Temple's bound as a function of the coupling for a linear rotor in an axial field

A linear rotor has H = L² + V with V = gP and P = −cos θ, in units of its rotational constant. E₀ is its lowest energy with L_z = 2. Enclose E₀ by explicit functions of a small g ≥ 0.

Bounds are rounded outwards (lower ones down, upper ones up). Percentage gaps come from the rounded numbers as printed.

Writing ψ = f(θ) sin²θ e^(2iϕ) turns H into −∇² + V on f, where ∇²f = f″ + 5f′ cot θ, with weight sin⁵θ, and V gains the constant 6. Put c = cos θ ∈ [−1, 1].

At g = 0, φ = 1 has energy 6 and the next level is 12. As
  P + 1 = 1 − c ≥ 0
the next level stays at or above 12 − g. Averaging over the normalized measure, ⟨cⁿ⁺²⟩/⟨cⁿ⟩ = (n + 1)/(n + 7) and odd moments vanish, so ⟨c²⟩ = 1/7 and ⟨c⁴⟩ = 1/21. Then
  ⟨P⟩ = ⟨−c⟩ = 0
  ⟨P²⟩ = ⟨c²⟩ = 1/7
so for g < 6, Temple's inequality puts E₀ between η = 6 and η − (1/7)g²/(6 − g).

The state f = (1 + gh)φ with h = c/6 has ⟨h⟩ = 0 and cancels the first order, leaving (H − η)f = g²Rφ with R = Ph = −c²/6. Here
  ⟨h²⟩ = ⟨c²/36⟩ = 1/252
  ⟨R⟩ = ⟨−c²/6⟩ = −1/42
  ⟨hR⟩ = ⟨−c³/36⟩ = 0
  ⟨R²⟩ = ⟨c⁴/36⟩ = 1/756
So the squared norm is N = 1 + g²/252, and the form of H − η is q = −g²/42. With Δ = 6 − g, Temple's inequality reads (Δq − g⁴⟨R²⟩)/(ΔN − q) ≤ E₀ − η ≤ q/N while ΔN > q, that is
  (−g²/7 + g³/42 − g⁴/756)/(6 − g + g²/21 − g³/252) ≤ E₀ − η ≤ (−g²/42)/(1 + g²/252)
Both sides start with the second-order term −g²/42.

At three couplings, the last bounds on E₀ and their gap as a share of the second-order term are
g | lower | upper | numerical (uncertified) | size of that term | gap
1/2 | 5.9940449 | 5.9940536 | 5.9940501 | 0.00595 | 0.15%
3/2 | 5.94606 | 5.94691 | 5.94663 | 0.0536 | 1.6%
3 | 5.7741 | 5.7932 | 5.7889 | 0.214 | 8.9%